A waveguide of width 4 with two bulges

x | 0 | 4 | 8 | 12 | 16 | 19 | 22 | 24 | 27
ceiling | 4 | 4 | 5 | 3 | 5 | 1 | −1 | 0 | 2
floor | 0 | −1 | −2 | −1 | −2 | −3 | −3 | −2 | −2

Two hard walls run straight between these heights, and level beyond them. Bound the eigenvalues λₙ of −∇² below the continuum.

Bounds are rounded outwards (lower ones down, upper ones up), and all levels with the potential V are rounded down. Gaps and percentages come from the printed numbers.

The continuum's edge is π²/16 = 0.6168503. A cross-section of width w costs at least V = π²/w², so the lowest level of −f″ + Vf is a lower bound. Trial states f(x) times the local transverse ground state instead see W = V + (π²(a² + ab + b²)/3 + (a − b)²/4)/w², where a and b are the floor's and ceiling's slopes. So every level of −f″ + Wf is an upper bound (Born–Huang).

x | w | a, b | Ww²
0 to 4 | 4 to 5 | −1/4, 0 | 49π²/48 + 1/64 = 10.09
4 to 8 | 5 to 7 | −1/4, 1/4 | 49π²/48 + 1/16 = 10.14
8 to 12 | 7 to 4 | 1/4, −1/2 | 17π²/16 + 9/64 = 10.63
12 to 16 | 4 to 7 | −1/4, 1/2 | 17π²/16 + 9/64 = 10.63
16 to 19 | 7 to 4 | −1/3, −4/3 | 16π²/9 + 1/4 = 17.80
19 to 22 | 4 to 2 | 0, −2/3 | 31π²/27 + 1/9 = 11.44
22 to 24 | 2 | 1/2, 1/2 | 5π²/4 = 12.34
24 to 27 | 2 to 4 | 0, 2/3 | 31π²/27 + 1/9 = 11.44

At the energy edge − κ², the solution that decays on the left starts with f′/f = κ. By Sturm, a level lies lower exactly if f has a node or ends with f′/f < −κ. In unit steps, integrate with each step's least V at κ = 0.56, and with its largest W at κ = 0.47. The integration carries unrounded values.

to x | w there | least V | f′/f | largest W | f′/f
1 | 17/4 | 0.546 | 0.517 | 0.631 | 0.479
2 | 9/2 | 0.487 | 0.464 | 0.559 | 0.435
3 | 19/4 | 0.437 | 0.410 | 0.498 | 0.376
4 | 5 | 0.395 | 0.357 | 0.447 | 0.311
5 | 11/2 | 0.326 | 0.280 | 0.406 | 0.245
6 | 6 | 0.274 | 0.196 | 0.335 | 0.146
7 | 13/2 | 0.234 | 0.104 | 0.282 | 0.024
8 | 7 | 0.201 | −0.002 | 0.240 | −0.137
9 | 25/4 | 0.201 | −0.107 | 0.272 | −0.311
10 | 11/2 | 0.253 | −0.178 | 0.351 | −0.522
11 | 19/4 | 0.326 | −0.189 | 0.471 | −0.914
12 | 4 | 0.437 | −0.073 | 0.664 | −4.2
13 | 19/4 | 0.437 | 0.059 | 0.664 | node
14 | 11/2 | 0.326 | 0.077 | 0.471 | –
15 | 25/4 | 0.253 | 0.024 | 0.351 | –
16 | 7 | 0.201 | −0.079 | 0.272 | –
17 | 6 | 0.201 | −0.201 | 0.494 | –
18 | 5 | 0.274 | −0.290 | 0.712 | –
19 | 4 | 0.395 | −0.279 | 1.112 | –
20 | 10/3 | 0.617 | 0.007 | 1.030 | –
21 | 8/3 | 0.888 | 0.497 | 1.609 | –
22 | 2 | 1.388 | 0.953 | 2.861 | –
23 | 2 | 2.467 | 1.438 | 3.084 | –
24 | 2 | 2.467 | 1.469 | 3.084 | –
25 | 8/3 | 1.388 | 1.087 | 2.861 | –
26 | 10/3 | 0.888 | 0.825 | 1.609 | –
27 | 4 | 0.617 | 0.635 | 1.030 | –

The first ends above −0.56 with no node, so no level is below 0.3032. The second has a node, so λ₁ ≤ 0.3960. These and finer steps give these levels, where with V only the first is a bound:

step | levels with V | with W
1 | 0.3058, 0.3648, 0.5212 | 0.3868, 0.5398, 0.61229
1/4 | 0.3284, 0.3912, 0.5472 | 0.3607, 0.4921, 0.5902
1/32 | 0.3353, 0.4003, 0.5548 | 0.3537, 0.4798, 0.5834

Cutting off a lead 1.5 widths down with a Robin wall of coefficient κ leaves a tail that costs at least its threshold minus κ². So λₙ is at least the smaller of that and the cut region's n-th level, which finite elements bound by Lehmann–Goerisch. The same functions, with tails that decay at the rate κ, give upper bounds. Binding is the edge minus the upper bound.

n | κ | lower | upper | binding/edge | gap/binding
1 | 0.5173 | 0.349189 | 0.349191 | 43.4% | 0.00075%
2 | 0.3999 | 0.456844 | 0.456846 | 25.9% | 0.0012%
3 | 0.2043 | 0.575081 | 0.575083 | 6.77% | 0.0048%

Neumann cuts at x = 0 and 27 leave level 4 at or above 0.7292, so exactly three levels lie below the edge. Of the binding energies of the first three, in steps of 1/32, V gives 105%, 135% and 149%, and W gives 98%, 86% and 80%.